Overlapping pair projectors on an open ladder of three rungs

Each site has d states, and Pᵢⱼ projects two sites on the pair state (i,j) = Σₖ|kk⟩/√d. Enclose the lowest eigenvalue E₀ of
  (a) H = −4P₁₂ − 4P₁₃ − 2P₂₄ − P₃₄ − 4P₃₅ − 2P₄₆ − 4P₅₆, with d = 3
  (b) H = −2P₁₂ − P₁₃ − P₂₄ − 2P₃₄ − P₃₅ − P₄₆ − 2P₅₆, with d = 3
  (c) H = −P₁₂ − P₁₃ − P₂₄ − 2P₃₄ − 3P₃₅ − 3P₄₆ − 2P₅₆, with d = 4

Bounds, including intermediate ones, are rounded outwards (lower ones down, upper ones up). Percentages come from the rounded numbers as printed.

(a) Giving each term its own lowest eigenvalue, E₀ ≥ −21. Two projectors that share a site obey PP′P = P/d², so their ranges overlap by 1/d. Divide each bond's coupling into weights w for its two ends. Around one site, Σ wP is then at most the top eigenvalue of the Gram matrix with diagonal w and other entries √(ww′)/d. That matrix is diagonal plus rank one, so a number λ, no less than any w, is at least that eigenvalue if Σ w/(dλ − (d − 1)w) ≤ 1. Split −H into the left sides of
  (5/2)P₁₂ + (5/2)P₁₃ ≤ 10/3, as 2.5/5 + 2.5/5 = 1
  (3/2)P₁₂ + (3/2)P₂₄ ≤ 2, as 1.5/3 + 1.5/3 = 1
  (3/2)P₁₃ + P₃₄ + (3/2)P₃₅ ≤ 2.27, as 1.5/3.81 + 1/4.81 + 1.5/3.81 ≤ 0.9954
  (1/2)P₂₄ + (1/2)P₄₆ ≤ 2/3, as 0.5/1 + 0.5/1 = 1
  (5/2)P₃₅ + (5/2)P₅₆ ≤ 10/3, as 2.5/5 + 2.5/5 = 1
  (3/2)P₄₆ + (3/2)P₅₆ ≤ 2, as 1.5/3 + 1.5/3 = 1
So E₀ ≥ −4081/300 ≥ −13.6034.

For an upper bound, take a + b + c with a = (1,2)(3,5)(4,6), b = (1,3)(2,4)(5,6), c = (1,2)(3,4)(5,6). Two such products, drawn together, form loops, and overlap by d^(loops − pairs). Pᵢⱼ multiplies that by 1 if i and j are an odd number of steps apart on a loop, by 1/d if an even number, and by 1/d² if on different loops. So
  ⟨a|H|a⟩ = −(10 + 11/9) = −101/9
  ⟨a|b⟩ = 1/9, ⟨a|H|b⟩ = −(1/9)(21) = −7/3
  ⟨a|c⟩ = 1/3, ⟨a|H|c⟩ = −(1/3)(15 + 6/9) = −47/9
  ⟨b|H|b⟩ = −(10 + 11/9) = −101/9
  ⟨b|c⟩ = 1/3, ⟨b|H|c⟩ = −(1/3)(15 + 6/9) = −47/9
  ⟨c|H|c⟩ = −(9 + 12/9) = −31/3
and ⟨H⟩ = [−101/9 + 2·(−7/3) + 2·(−47/9) − 101/9 + 2·(−47/9) − 31/3]/[1 + 2·(1/9) + 2·(1/3) + 1 + 2·(1/3) + 1] = −525/41 ≤ −12.8048.

Hence −13.6034 ≤ E₀ ≤ −12.8048, a gap of 7.6% of the trial energy's depth below the spectrum's mean (at −7/3). Numerically (uncertified) E₀ ≈ −13.0265, so the lower bound has 72% of the slack.

(b) Term by term, E₀ ≥ −10. Split −H into the left sides of
  P₁₂ + (1/2)P₁₃ ≤ 1.1, as 1/1.3 + 0.5/2.3 ≤ 0.9867
  P₁₂ + (1/2)P₂₄ ≤ 1.1, as 1/1.3 + 0.5/2.3 ≤ 0.9867
  (1/2)P₁₃ + P₃₄ + (1/2)P₃₅ ≤ 1.21, as 0.5/2.63 + 1/1.63 + 0.5/2.63 ≤ 0.9938
  (1/2)P₂₄ + P₃₄ + (1/2)P₄₆ ≤ 1.21, as 0.5/2.63 + 1/1.63 + 0.5/2.63 ≤ 0.9938
  (1/2)P₃₅ + P₅₆ ≤ 1.1, as 0.5/2.3 + 1/1.3 ≤ 0.9867
  (1/2)P₄₆ + P₅₆ ≤ 1.1, as 0.5/2.3 + 1/1.3 ≤ 0.9867
So E₀ ≥ −6.82.

For an upper bound, take 3a + b + c with a = (1,2)(3,4)(5,6), b = (1,2)(3,5)(4,6), c = (1,3)(2,4)(5,6). So
  ⟨a|H|a⟩ = −(6 + 4/9) = −58/9
  ⟨a|b⟩ = 1/3, ⟨a|H|b⟩ = −(1/3)(8 + 2/9) = −74/27
  ⟨a|c⟩ = 1/3, ⟨a|H|c⟩ = −(1/3)(8 + 2/9) = −74/27
  ⟨b|H|b⟩ = −(4 + 6/9) = −14/3
  ⟨b|c⟩ = 1/9, ⟨b|H|c⟩ = −(1/9)(10) = −10/9
  ⟨c|H|c⟩ = −(4 + 6/9) = −14/3
and ⟨H⟩ = [9·(−58/9) + 6·(−74/27) + 6·(−74/27) − 14/3 + 2·(−10/9) − 14/3]/[9 + 6·(1/3) + 6·(1/3) + 1 + 2·(1/9) + 1] = −922/137 ≤ −6.7299.

Hence −6.82 ≤ E₀ ≤ −6.7299, a gap of 1.6% of the trial energy's depth below the spectrum's mean (at −10/9). Numerically E₀ ≈ −6.7411, so the lower bound has 88% of the slack.

(c) Term by term, E₀ ≥ −13. Split −H into the left sides of
  (1/2)P₁₂ ≤ 0.5
  (1/2)P₁₂ ≤ 0.5
  P₁₃ + P₃₄ + (3/2)P₃₅ ≤ 1.83, as 1/4.32 + 1/4.32 + 1.5/2.82 ≤ 0.9949
  P₂₄ + P₃₄ + (3/2)P₄₆ ≤ 1.83, as 1/4.32 + 1/4.32 + 1.5/2.82 ≤ 0.9949
  (3/2)P₃₅ + P₅₆ ≤ 1.65, as 1.5/2.1 + 1/3.6 ≤ 0.9921
  (3/2)P₄₆ + P₅₆ ≤ 1.65, as 1.5/2.1 + 1/3.6 ≤ 0.9921
So E₀ ≥ −7.96.

For an upper bound, take 3a + b with a = (1,2)(3,5)(4,6), b = (1,2)(3,4)(5,6). So
  ⟨a|H|a⟩ = −(7 + 6/16) = −59/8
  ⟨a|b⟩ = 1/4, ⟨a|H|b⟩ = −(1/4)(11 + 2/16) = −89/32
  ⟨b|H|b⟩ = −(5 + 8/16) = −11/2
and ⟨H⟩ = [9·(−59/8) + 6·(−89/32) − 11/2]/[9 + 6·(1/4) + 1] = −1417/184 ≤ −7.7010.

Hence −7.96 ≤ E₀ ≤ −7.7010, a gap of 3.8% of the trial energy's depth below the spectrum's mean (at −13/16). Numerically E₀ ≈ −7.7607, so the lower bound has 77% of the slack.